Weighted clusters for the spin-1/2 XXZ model on the bilayer honeycomb lattice, J = (1, 1), Δ = 1.5

Spins 1/2 sit on the infinite bilayer honeycomb lattice. Its 2D cell has four sites (A1 to A4), and A2(−1,0) is A2 shifted by (−1,0) cells. Each cell's eight bonds form two symmetry classes:
class 1, J₁ = 1: A1–A2, A1–A2(−1,0), A1–A2(0,−1), A3–A4, A3–A4(1,0), A3–A4(0,1) (in a layer, making separate nets)
class 2, J₂ = 1: A1–A4, A2–A3 (rungs, making dimers)
H = Σ J (SˣᵢSˣⱼ + SʸᵢSʸⱼ + Δ SᶻᵢSᶻⱼ) counts each bond once, with Δ = 1.5 and ħ = 1. Bound the ground-state energy per site, e.

Bounds are rounded outwards (lower ones down, upper ones up). Unless stated otherwise, gaps and percentages come from the printed numbers.

Let t₁, t₂ be the means of ⟨SˣSˣ + SʸSʸ⟩ over each class and z₁, z₂ those of ⟨SᶻSᶻ⟩ over each class. Then e = 1.5 t₁ + 0.5 t₂ + 2.25 z₁ + 0.75 z₂. One bond splits by its total Sᶻ, with levels −0.875, 0.125, 0.375. Term by term, e ≥ −2 × 0.875 = −1.7500.

Any state bounds e from above. These repeat a unit along the given cell vectors, perhaps with commuting or disjoint gates on top, so that interval arithmetic can evaluate them on the infinite lattice.
optimized unit | repeated by | e ≤
four unentangled spins | (1,0) (0,1) | −0.75 + 10⁻⁶
four spins with 8 commuting gates exp(−iθSᶻSᶻ), one a bond, in local axes | (1,0) (0,1) | −0.8516
one 12-site cluster | (1,1) (1,−2) | −0.8331
one 12-site cluster joined by three 4-site gates | (1,1) (1,−2) | −0.8592

For Anderson's cluster bound, spread one cell's total couplings, 6 for t₁, 2 for t₂, 9 for z₁ and 3 for z₂, over the matching terms in a cluster, to make an operator W. Averaged over its symmetry copies, ⟨W⟩ = 4e in the ground state, so e ≥ λ/4 for its lowest eigenvalue λ. The weights can be tuned, and other terms added with weights that cancel over equivalent places, since neither changes that average. These are six of 38 clusters tried with tuned weights, each the best trade-off of bound and simplicity in its size range, except V, picked as a weaker contrast:
I, A1 with its four neighbours: A1, A4, A2, A2(−1,0), A2(0,−1)
II, A1 with its four neighbours and two further sites: A1, A2, A4, A2(−1,0), A2(0,−1), A3(−1,0), A3(0,−1)
III, a class-2 bond with its six neighbours: A1, A4, A2, A3, A2(−1,0), A2(0,−1), A3(−1,0), A3(0,−1)
IV, a square with its eight neighbours: A1, A2, A3, A4, A1(1,0), A1(0,1), A2(−1,0), A2(0,−1), A3(−1,0), A3(0,−1), A4(1,0), A4(0,1)
V, a class-1 hexagon with six of its twelve neighbours: A1, A2, A1(1,0), A2(1,−1), A1(1,−1), A2(0,−1), A3, A4, A3(0,−1), A4(1,0), A3(1,−1), A4(1,−1)
VI, A1 with its four neighbours and nine further sites: A1, A4, A2, A2(−1,0), A2(0,−1), A3, A3(−1,0), A3(0,−1), A1(1,0), A1(−1,0), A1(0,1), A1(0,−1), A1(1,−1), A1(−1,1)

The table has certified lower bounds on e, with the number of free weights in brackets. The gap is from a row's best bound to the best trial state's energy, relative to that energy's magnitude, 0.8592.
cluster | sites | bonds by class | equal weights | tuned weights | added pair terms | added four-site terms | gap | seconds
I | 5 | 3+1 | −0.9401 | none free | none free | none free | 9.4% | <0.1
II | 7 | 5+3 | −0.9797 | −0.9147 (6) | −0.9044 (16) | −0.9042 (120) | 5.2% | 0.3
III | 8 | 6+4 | −0.9658 | −0.9044 (2) | none free | −0.9042 (3) | 5.2% | 0.4
IV | 12 | 10+6 | −0.9451 | −0.8810 (4) | −0.8768 (10) | not run | 2.0% | 1
V | 12 | 12+6 | −0.9383 | none free | none free | none free | 9.2% | 0.5
VI | 14 | 12+4 | −0.9117 | −0.8726 (6) | −0.8646 (20) | not run | 0.63% | 8
On VI, tuned weights close 74% of the gap from −0.9117 and added pair terms 15%. The 8 sites of III beat the 12 of V by 0.0341.

Number the sites of VI from 1 to 14. Each row's terms share its weight evenly.
for | terms | equal weight | mean in a ground state of that W | tuned weight
t₁ | 1–3, 1–4, 1–5 | 1.5 | −0.105 | 3.1
t₁ | 2–6, 2–7, 2–8 | 1.5 | −0.153 | 0.8
t₁ | 3–9, 3–11, 4–10, 4–14, 5–12, 5–13 | 3 | −0.181 | 2.1
t₂ | 1–2 | 0.5 | −0.123 | 1
t₂ | 3–6, 4–7, 5–8 | 1.5 | −0.145 | 1
z₁ | 1–3, 1–4, 1–5 | 2.25 | −0.187 | 8.1
z₁ | 2–6, 2–7, 2–8 | 2.25 | −0.206 | 0.2
z₁ | 3–9, 3–11, 4–10, 4–14, 5–12, 5–13 | 4.5 | −0.213 | 0.7
z₂ | 1–2 | 0.75 | −0.198 | 2.4
z₂ | 3–6, 4–7, 5–8 | 2.25 | −0.198 | 0.6
Equal weights let t₁ be −0.181 on 3–9 but −0.105 on the equivalent 1–3. Tuning gives these two terms the weights 0.35 and 1.0, and both means become −0.134 in a mixture of the tuned W's lowest states. For total Sᶻ = 1, 2, 3, 4, 5, W's lowest levels are −3.4894, −3.4899, −3.4904, −2.9816, −2.7598, and no other sector goes below the least of them. With these rounded weights, interval Cholesky factorization proves W ≥ −3.4904, so e ≥ −0.8726.

That optimum still tells apart operators that the lattice makes equivalent. Added terms equalize the sets (a), (b) and (c) in turn, each the best of up to four tried, using ten of the 14 further free weights.
set | added terms | mean just before its turn | weight
(a) | Sᶻ₁Sᶻ₉, Sᶻ₁Sᶻ₁₁, Sᶻ₁Sᶻ₁₃, Sᶻ₁Sᶻ₁₀, Sᶻ₁Sᶻ₁₂, Sᶻ₁Sᶻ₁₄ | 0.181 | −1.36
(a) | Sᶻ₃Sᶻ₄, Sᶻ₄Sᶻ₅, Sᶻ₃Sᶻ₅ | 0.180 | −0.81
(a) | Sᶻ₆Sᶻ₇, Sᶻ₇Sᶻ₈, Sᶻ₆Sᶻ₈ | 0.193 | 1.2
(a) | Sᶻ₁₀Sᶻ₁₄, Sᶻ₉Sᶻ₁₁, Sᶻ₁₂Sᶻ₁₃ | 0.202 | 0.98
(a) | Sᶻ₁₀Sᶻ₁₂, Sᶻ₉Sᶻ₁₃, Sᶻ₁₁Sᶻ₁₄ | 0.207 | −0.01
(b) | SˣSˣ + SʸSʸ on 1–9, 1–10, 1–11, 1–12, 1–13, 1–14 | 0.029 | −0.82
(b) | SˣSˣ + SʸSʸ on 3–4, 3–5, 4–5 | 0.032 | 0.2
(b) | SˣSˣ + SʸSʸ on 6–7, 6–8, 7–8 | 0.053 | 0.37
(b) | SˣSˣ + SʸSʸ on 9–11, 10–14, 12–13 | 0.062 | 0.31
(b) | SˣSˣ + SʸSʸ on 9–13, 10–12, 11–14 | 0.049 | −0.06
(c) | Sᶻ₁Sᶻ₆, Sᶻ₁Sᶻ₇, Sᶻ₁Sᶻ₈ | 0.193 | −0.19
(c) | Sᶻ₂Sᶻ₃, Sᶻ₂Sᶻ₄, Sᶻ₂Sᶻ₅ | 0.192 | −0.87
(c) | Sᶻ₆Sᶻ₉, Sᶻ₇Sᶻ₁₀, Sᶻ₆Sᶻ₁₁, Sᶻ₈Sᶻ₁₂, Sᶻ₈Sᶻ₁₃, Sᶻ₇Sᶻ₁₄ | 0.194 | 1.06
The ten earlier weights are now 2.83, 1.17, 2, 1.1, 0.9, 4.68, 2.14, 2.18, 1.63, 1.37. With this rounding, W ≥ −3.4594, so e ≥ −0.8649, a gain of 0.0077. With unrounded weights, the three steps bring 52.7%, 43.6% and 3.7% of the gain. The table's −0.8646 comes from a separate certificate, with all 20 free weights tuned to seven decimals.

The best lower bound is the table's entry for VI with added pair terms, whose certificate isn't printed. So −0.8646 ≤ e ≤ −0.8592, which is 0.1092 to 0.1146 below the unentangled state's −0.75. Quantum Monte Carlo on 896 sites at temperature 1/40 gives an uncertified −0.8601 ± 0.0001, 83% of the way from the lower bound to the upper.
uncertified mean | optimum of cluster VI | best trial state | difference × coefficient in e
t₁ | −0.1187 | −0.1049 | 0.0207
t₂ | −0.1297 | −0.1142 | 0.0078
z₁ | −0.2065 | −0.2142 | −0.0173
z₂ | −0.2094 | −0.2170 | −0.0057
The last column adds up to 0.0055, which differs from cluster VI's gap of 0.0054 owing to rounding.

Retuning cluster IV, without added terms, at other values of Δ gives these bounds, beside its uncertified means:
Δ | e ≥ | t₁ | t₂ | z₁ | z₂
0 | −0.5715 | −0.29 | −0.28 | −0.05 | −0.05
0.5 | −0.6309 | −0.28 | −0.27 | −0.07 | −0.07
1 | −0.7236 | −0.24 | −0.23 | −0.12 | −0.12
2 | −1.0905 | −0.10 | −0.10 | −0.22 | −0.22
2.5 | −1.3199 | −0.07 | −0.07 | −0.23 | −0.23
3.5 | −1.7987 | −0.05 | −0.05 | −0.24 | −0.24
Used as a trial state at another Δ, the original ground state has energy e + (1.5 z₁ + 0.5 z₂)(Δ − 1.5), which can't be below that row's bound. Since e ≤ −0.8592, Δ = 2.5 gives 1.5 z₁ + 0.5 z₂ ≥ (−1.3199 + 0.8592)/1 ≥ −0.461 and Δ = 1 gives 1.5 z₁ + 0.5 z₂ ≤ (−0.7236 + 0.8592)/(−0.5) ≤ −0.271.